The third gap of the optical superlattice 1.5 cos 4x + 2 cos 10x

An atom on the infinite line has H = −d²/dx² + V with V = 1.5 cos 4x + 2 cos 10x, of period π, in recoil units. Bound the gap between bands 3 and 4.

Bounds are rounded outwards (lower ones down, upper ones up). Percentages, and bounds on the gap for this V, come from the printed numbers.

V is even, so by Floquet theory gap n lies between the levels aₙ and bₙ that grow out of cos nx and sin nx. Here they are a₃ and b₃, of antiperiod π. Subdividing the period proves V ≥ v = −3.25, against −3.5 from the amplitudes alone.

a₃ is the second level among cos x, cos 3x, cos 5x, …, where
V cos x = 0.75 cos 3x + 0.75 cos 5x + cos 9x + cos 11x
V cos 3x = 0.75 cos x + 1.75 cos 7x + cos 13x
V cos 5x = 0.75 cos x + cos 5x + 0.75 cos 9x + cos 15x
V cos 7x = 1.75 cos 3x + 0.75 cos 11x + cos 17x
V cos 9x = cos x + 0.75 cos 5x + 0.75 cos 13x + cos 19x
Twice the mean of f(H − E)g, for f and g up to cos 9x, is the matrix

  [1 − E, 0.75, 0.75, 0, 1]
  [0.75, 9 − E, 0, 1.75, 0]
  [0.75, 0, 26 − E, 0, 0.75]
  [0, 1.75, 0, 49 − E, 0]
  [1, 0, 0.75, 0, 81 − E]

At E = 8.994 its pivots in Gaussian elimination (exact in sign) are −7.99, 0.0764, 17.0, −0.250 and 89.2. As two are negative, min–max gives a₃ < 8.994. On the omitted waves H − E ≥ q² + v − E, where q ≥ 11 is the wave number. So the Schur complement is at least the matrix minus Σ uuᵀ/(q² + v − E), with u each wave's column of couplings. For the lower bound take E = 8.987:

omitted | u | denominator
cos 11x | (1, 0, 0, 0.75, 0) | 121 − 3.25 − 8.987 = 108.763
cos 13x | (0, 1, 0, 0, 0.75) | 169 − 3.25 − 8.987 = 156.763
cos 15x | (0, 0, 1, 0, 0) | 225 − 3.25 − 8.987 = 212.763
cos 17x | (0, 0, 0, 1, 0) | 289 − 3.25 − 8.987 = 276.763
cos 19x | (0, 0, 0, 0, 1) | 361 − 3.25 − 8.987 = 348.763

The entries that change are
(1, 1): −7.987 − 1/108.763 ≈ −7.9961943
(1, 4): 0 − 0.75/108.763 ≈ −0.0068957
(2, 2): 0.013 − 1/156.763 ≈ 0.0066209
(2, 5): 0 − 0.75/156.763 ≈ −0.0047843
(3, 3): 17.013 − 1/212.763 ≈ 17.0082999
(4, 4): 40.013 − 0.5625/108.763 − 1/276.763 ≈ 40.0042150
(5, 5): 72.013 − 0.5625/156.763 − 1/348.763 ≈ 72.0065445

The pivots become −8.00, 0.0770, 17.0, 0.0934 and 31.2. As only one is negative, a₃ ≥ 8.987.

b₃ is the second level among sin x, sin 3x, sin 5x, …, where
V sin x = −0.75 sin 3x + 0.75 sin 5x − sin 9x + sin 11x
V sin 3x = −0.75 sin x − 0.25 sin 7x + sin 13x
V sin 5x = 0.75 sin x − sin 5x + 0.75 sin 9x + sin 15x
V sin 7x = −0.25 sin 3x + 0.75 sin 11x + sin 17x
V sin 9x = −sin x + 0.75 sin 5x + 0.75 sin 13x + sin 19x
Up to sin 9x the matrix is

  [1 − E, −0.75, 0.75, 0, −1]
  [−0.75, 9 − E, 0, −0.25, 0]
  [0.75, 0, 24 − E, 0, 0.75]
  [0, −0.25, 0, 49 − E, 0]
  [−1, 0, 0.75, 0, 81 − E]

At E = 9.068 its pivots are −8.07, 0.00172, 12.2, −4.84 and 126. As two are negative, b₃ < 9.068. For the lower bound take E = 9.061:

omitted | u | denominator
sin 11x | (1, 0, 0, 0.75, 0) | 121 − 3.25 − 9.061 = 108.689
sin 13x | (0, 1, 0, 0, 0.75) | 169 − 3.25 − 9.061 = 156.689
sin 15x | (0, 0, 1, 0, 0) | 225 − 3.25 − 9.061 = 212.689
sin 17x | (0, 0, 0, 1, 0) | 289 − 3.25 − 9.061 = 276.689
sin 19x | (0, 0, 0, 0, 1) | 361 − 3.25 − 9.061 = 348.689

The entries that change are
(1, 1): −8.061 − 1/108.689 ≈ −8.070201
(1, 4): 0 − 0.75/108.689 ≈ −0.006900
(2, 2): −0.061 − 1/156.689 ≈ −0.067382
(2, 5): 0 − 0.75/156.689 ≈ −0.004787
(3, 3): 14.939 − 1/212.689 ≈ 14.934298
(4, 4): 39.939 − 0.5625/108.689 − 1/276.689 ≈ 39.930211
(5, 5): 71.939 − 0.5625/156.689 − 1/348.689 ≈ 71.932542

The pivots become −8.07, 0.00232, 12.9, 8.76 and 53.0. As only one is negative, b₃ ≥ 9.061.

So 0.067 ≤ b₃ − a₃ ≤ 0.081. With other numbers of waves in each sector:

waves | a₃ | b₃ | uncertainty/gap | time
2 | [8.980, 9.070] | [9.0611, 9.0698] | 133% | 4 ms
3 | [8.980, 9.070] | [9.0611, 9.0694] | 132% | 5 ms
4 | [8.9870, 8.9936] | [9.0613, 9.0679] | 18% | 8 ms
5 | [8.9870, 8.9935] | [9.0613, 9.0678] | 18% | 3 ms
6 | [8.9870, 8.9934] | [9.0613, 9.0677] | 17% | 3 ms
7 | [8.9872039, 8.9872126] | [9.06144990, 9.06145013] | 0.012% | 5 ms
8 | [8.9872039, 8.9872125] | [9.06144990, 9.06145000] | 0.012% | 6 ms
9 | [8.98720408, 8.98720417] | [9.06144990, 9.06144999] | 0.00024% | 3 ms

The gap therefore lies in [0.07424573, 0.07424591].

No sum of the steps 4 and 10 takes wave number −3 to 3, so this gap opens only through scattering that includes a backward step.

Changing one amplitude:

amplitude of cos 10x | a₃ − b₃
−2 | [0.0742, 0.0743]
0 | 0, as the period shortens
1 | [−0.0372, −0.0371]
2 | [−0.0743, −0.0742]
4 | [−0.148, −0.147]
6 | [−0.221, −0.220]